LiH³⁺ at a bond length of 0.4 in a spheroidal cavity and in an electric field: a lower bound from the local energy, built term by term

An electron moves around two fixed nuclei on the z axis: A, of charge 3, at z = −0.2, and B, of charge 1, at z = 0.2. Its distances are a from A and b from B. An electric field of −15 is parallel to z. A hard wall confines it to a + b ≤ 1.6. E is the ground-state energy. In atomic units, without the constant Coulomb energy between A and B,
  H = −∇²/2 + V, with V = −3/a − 1/b − 15z.
A large variational calculation gives E ≈ −4.69363 (computed). The task is to prove a lower bound without a basis set.

Use the prolate spheroidal coordinates λ = 5(a + b)/2 and μ = 5(a − b)/2, and let p = λ² − μ², so that 1 ≤ λ ≤ 4, −1 ≤ μ ≤ 1 and V = −20λ/p + 10μ/p − 3λμ. The lowest state is unique and has no nodes, so it is a function of λ and μ. With Δ = ∇²,
  |∇λ|² = 25(λ² − 1)/p, |∇μ|² = 25(1 − μ²)/p, ∇λ·∇μ = 0, Δλ = 50λ/p, Δμ = −50μ/p.

The local energy of φ = exp(−S) is
  W = Hφ/φ = V + ΔS/2 − |∇S|²/2.
For any state ψ of this form, integration by parts gives ⟨ψ|H − W|ψ⟩ = ∫|∇ψ − ψ∇φ/φ|²/2 ≥ 0, so E ≥ inf W (Barta's inequality). Here S must be finite inside the region. It may have cusps, but no kink across a surface, which would add a delta function to W. W is concave in the coefficients of S, so optimizing them is a convex problem with one constraint for each configuration, and only a few constraints are active. Adding a multiple of f to S changes W at the rate Δf/2 − ∇S·∇f. It can raise the best bound by at most its coefficient times the sum of these rates, weighted by the active constraints' Lagrange multipliers. Limits are for ε → 0⁺. Where W diverges, the constraint is that its leading coefficient is not negative, and the rates are those of that coefficient. The rates use the printed coefficients. Multipliers and optimized values are only computed. The multipliers add up to 1, apart from those where W diverges, and negligible ones are left out. “Proved” means that W ≥ the bound, with its denominators cleared, was verified rigorously for all configurations by Bernstein subdivision. Proved bounds are rounded down, and the gaps and their percentages come from the bounds and E as printed.

Start with S = αλ + βμ + γ ln(4 − λ), for which
  W = −25β²(1 − μ²)/(2p) + 5(5α − 4)λ/p + 5(2 − 5β)μ/p − 3λμ − 25γλ/(p(4 − λ)) − 25γ(λ² − 1)/(2p(4 − λ)²) − 25(α − γ/(4 − λ))²(λ² − 1)/(2p).
With γ = −0.5, β = 0.4 and α = 0.64, E ≥ −15.9 is proved, which leaves a gap of 11 to the computed E.
At the optimum, the active constraints are:
  (1) λ = 3.1, μ = 1 (on the axis, 0.42 from B): multiplier 1
  (2) λ = 1, μ = ε − 1 (at A): εW → 25α/2 + 25β/2 − 25γ/6 − 15, multiplier 0.91
  (3) λ = 1 + ε, μ = 1 (at B): εW → 25α/2 − 25β/2 − 25γ/6 − 5, multiplier 0.67
Constraint (1) lies on μ = 1, where
  W = −3λ − 25γλ/((4 − λ)(λ² − 1)) − 25γ/(2(4 − λ)²) + 5(2 − 5β)/(λ² − 1) + 5(5α − 4)λ/(λ² − 1) − 25(α − γ/(4 − λ))²/2.

Each new term comes from a scan of simple ones, with constants sized from the variational wave function. Every candidate in turn is added, with all the coefficients roughly optimized, and one is picked by how much of the gap it closes, with a penalty for a long Δf. The other candidates shown are sampled afterwards, favouring those that gain, but leaving out any that beat it or nearly tie. Pairs of the candidates shown are tried too, though some may be skipped. A pair is kept only if it looks clearly better than those tried that include the term picked and have no tiny coefficient. The search also tries dropping a term that it added earlier, or changing any constant in it. These tries are reported only when they are adopted.

Round 1. About 70 candidates are tried for a term δf, including these:
  f = μ⁵, Δf = 250(2μ³ − 3μ⁵)/p.
  f = λμ⁴, Δf = 150λ(2μ² − 3μ⁴)/p.
  f = 1/(5 + λ + μ), Δf = −250/((5 + λ + μ)³(λ + μ)).
  f = 1/(5 + λ − μ), Δf = −250/((5 + λ − μ)³(λ − μ)).
  f = 1/λ², Δf = 50(1/λ² − 3/λ⁴)/p.
  f = μ⁶, Δf = 150(5μ⁴ − 7μ⁶)/p.
  f = μ²/(1 + μ²), Δf = (50(1 − 3μ²)/(1 + μ²) + 50(7μ⁴ − 5μ²)/(1 + μ²)² + 200(μ⁴ − μ⁶)/(1 + μ²)³)/p.
With all the coefficients optimized again:
  f | rates at (1), (2), (3) | weighted sum | best δ | bound
  μ⁵ | −14.5, 62.5, −62.5 | 0.5 | no gain (meaning under about 1% of what is left to gain)
  λμ⁴ | −57, −38, −38 | −120 | −0.076 | −10.8
  1/(5 + λ + μ) | 0.32, −1, 0 | −0.59 | −33 | −7.1
  1/(5 + λ − μ) | 0.43, 0, −1 | −0.24 | −12 | −13.5
  1/λ² | 2.2, −25, −25 | −37 | −0.23 | −12.4
  μ⁶ | −17, −75, −75 | −140 | −0.062 | −12.5
  μ²/(1 + μ²) | −1.5, −6.3, −6.3 | −11 | −0.28 | −12.6
Keep 1/(5 + λ + μ), so that S = αλ + βμ + γ ln(4 − λ) + δ/(5 + λ + μ).
With δ = −33, γ = −1, β = −0.78 and α = −0.5, E ≥ −7.2 is proved, which leaves a gap of 2.5.
At the optimum, the active constraints are:
  (1) λ = 2.21, μ = 1 (on the axis, 0.24 from B): multiplier 0.7
  (2) λ = 1.64, μ = −1 (on the axis, 0.13 from A): multiplier 0.3
  (3) λ = 4 − ε, μ = 0 (at the wall, in the midplane): ε²W → −375γ²/32 − 375γ/32, multiplier 0.29
Constraint (2) lies on μ = −1, where
  W = 3λ − 25δ/((4 + λ)²(λ² − 1)) − 25δλ/((4 + λ)²(λ² − 1)) + 25δ/(4 + λ)³ − 25γλ/((4 − λ)(λ² − 1)) − 25γ/(2(4 − λ)²) + 5(5β − 2)/(λ² − 1) + 5(5α − 4)λ/(λ² − 1) − 25(α − δ/(4 + λ)² − γ/(4 − λ))²/2.

Round 2. About 70 candidates are tried for a term ηf, including these:
  f = λ⁴, Δf = 100(5λ⁴ − 3λ²)/p.
  f = μ⁶.
  f = ln(1 + μ²), Δf = (50(1 − 3μ²)/(1 + μ²) + 100(μ⁴ − μ²)/(1 + μ²)²)/p.
  f = λ², Δf = 50(3λ² − 1)/p.
With all the coefficients optimized again:
  f | rates at (1), (2), (3) | weighted sum | best η | bound
  λ⁴ | 760, 410, 0 | 660 | 0.0018 | −6.29
  μ⁶ | −39, −89, 0 | −54 | −0.0093 | −6.99
  ln(1 + μ²) | −6.4, −15, 0 | −9.0 | −0.053 | −6.90
  λ² | 27, 26, 0 | 27 | 0.064 | −6.25
Keep λ², so that S = αλ + βμ + γ ln(4 − λ) + δ/(5 + λ + μ) + ηλ².
With η = 0.06, δ = −36, γ = −0.99, β = −0.87 and α = −0.69, E ≥ −6.27 is proved, which leaves a gap of 1.6.
At the optimum, the active constraints are:
  (1) λ = 1.35, μ = 0.01 (0.27 from B): multiplier 0.559
  (2) λ = 2.88, μ = 1 (on the axis, 0.38 from B): multiplier 0.33
  (3) λ = 1.73, μ = −1 (on the axis, 0.15 from A): multiplier 0.11
  (4) λ = 3.9, μ = −1 (on the axis, 0.58 from A): multiplier 0.001

Round 3. Try other constants in the term 1/(5 + λ + μ), written as 1/(k + λ + μ):
  k = 1: −7.93
  k = 2: −7.08
  k = 10: −5.86
  k = 30: −5.72
Keep k = 30, so that S = αλ + βμ + γ ln(4 − λ) + δ/(30 + λ + μ) + ηλ².
With η = 0.1, δ = −4000, γ = −0.93, β = −4.13 and α = −3.96, E ≥ −5.75 is proved, which leaves a gap of 1.1.
At the optimum, the active constraints are:
  (1) λ = 2.53, μ = 0.69 (0.37 from B): multiplier 0.53
  (2) λ = 1.25, μ = 0.04 (0.24 from B): multiplier 0.4
  (3) λ = 1.56, μ = −1 (on the axis, 0.11 from A): multiplier 0.05
  (4) λ = 3.7, μ = −1 (on the axis, 0.54 from A): multiplier 0.02

Round 4. About 60 candidates are tried for a term ζf, including these:
  f = ln(λ² + μ²), Δf = 50(2 + λ² + μ²)/(λ² + μ²)².
  f = μ²/λ², Δf = 50(1/λ² − 3μ²/λ⁴ − 2μ²/λ²)/p.
  f = μ²/λ, Δf = 50(1/λ − μ²/λ³ − 3μ²/λ)/p.
  f = μ²/(0.5 + λ), Δf = (50(1 − 3μ²)/(0.5 + λ) − 50λμ²/(0.5 + λ)² + 50μ²(λ² − 1)/(0.5 + λ)³)/p.
  f = ln(1 + μ²).
With all the coefficients optimized again:
  f | rates at (1), (2), (3), (4) | weighted sum | best ζ | bound
  ln(λ² + μ²) | −8.6, 26, −12, −44 | 4.4 | 0.083 | −5.57
  μ²/λ² | 1.2, 10, −2.6, 3.4 | 4.6 | 0.039 | −5.58
  μ²/λ | 1.1, 13, −17, 5.5 | 5.0 | 0.059 | −5.52
  μ²/(0.5 + λ) | 0.70, 9.1, −14, 4.1 | 3.4 | 0.083 | −5.55
  ln(1 + μ²) | −1.1, 16, −17, −2.0 | 4.9 | 0.038 | −5.61
Keep μ²/λ, so that S = αλ + βμ + γ ln(4 − λ) + δ/(30 + λ + μ) + ηλ² + ζμ²/λ.
With ζ = 0.06, η = 0.13, δ = −4600, γ = −0.86, β = −4.71 and α = −4.63, E ≥ −5.55 is proved, which leaves a gap of 0.86.
At the optimum, the active constraints are:
  (1) λ = 2.47, μ = 0.67 (0.36 from B): multiplier 0.52
  (2) λ = 1.33, μ = 0.31 (0.20 from B): multiplier 0.24
  (3) λ = 1.52, μ = −1 (on the axis, 0.10 from A): multiplier 0.14
  (4) λ = 1, μ = 0.5 (between A and B, 0.10 from B): multiplier 0.06
  (5) λ = 3.6, μ = −1 (on the axis, 0.52 from A): multiplier 0.04
Constraint (4) lies on λ = 1, where
  W = 25ζ − 3μ + 5(15α − 5γ + 30η − 12)/(3(1 − μ²)) + 5(2 − 5β)μ/(1 − μ²) − 75ζμ²/(1 − μ²) − 25δ/((1 − μ²)(31 + μ)²) + 25δμ/((1 − μ²)(31 + μ)²) + 25δ/(31 + μ)³ − 25(β + 2ζμ − δ/(31 + μ)²)²/2.

Round 5. About 60 candidates are tried for a term κf, including these:
  f = μ⁴/λ², Δf = 150(2μ²/λ² − μ⁴/λ⁴ − 3μ⁴/λ²)/p.
  f = λ⁴.
  f = μ²/(0.1 + μ²), Δf = (50(1 − 3μ²)/(0.1 + μ²) + 50(7μ⁴ − 5μ²)/(0.1 + μ²)² + 200(μ⁴ − μ⁶)/(0.1 + μ²)³)/p.
  f = λμ³, Δf = 50λ(3μ − 5μ³)/p.
  f = μ⁴/λ, Δf = 50(6μ²/λ − μ⁴/λ³ − 10μ⁴/λ)/p.
  f = μ²/λ².
  f = μ/λ², Δf = −150μ/(λ⁴p).
With all the coefficients optimized again:
  f | rates at (1), (2), (3), (4), (5) | weighted sum | best κ | bound
  μ⁴/λ² | 1.3, 4.2, −21, 25, 2.5 | 0.34 | no gain
  λ⁴ | 450, 240, 390, 130, −9600 | −30 | no gain
  μ²/(0.1 + μ²) | −2.6, −39, −3.2, −51, −0.35 | −14 | −0.00083 | −5.51
  λμ³ | 4.3, 16, 84, 29, 85 | 23 | 0.012 | −5.30
  μ⁴/λ | 2.3, 5.5, −45, 27, 3.0 | −2.0 | −0.017 | −5.49
  μ²/λ² | 1.2, 6.5, −4.4, −8.0, 2.8 | 1.2 | 0.019 | −5.50
  μ/λ² | 1.5, −1.9, −3.9, −50, −2.9 | −3.3 | −0.0081 | −5.50
Keep λμ³, so that S = αλ + βμ + γ ln(4 − λ) + δ/(30 + λ + μ) + ηλ² + ζμ²/λ + κλμ³.
With κ = 0.013, ζ = 0.08, η = 0.14, δ = −4900, γ = −0.849, β = −5.06 and α = −4.957, E ≥ −5.32 is proved, which leaves a gap of 0.63.

In all, S = −4.957λ − 5.06μ − 0.849 ln(4 − λ) − 4900/(30 + λ + μ) + 0.14λ² + 0.08μ²/λ + 0.013λμ³
gives E ≥ −5.32. The gap is 5.6% of the first one. Optimized, all the terms give −5.30, and leaving out one that was added earlier would give:
  without 1/(30 + λ + μ): −8.6
  without λ²: −7.0
  without μ²/λ: −5.70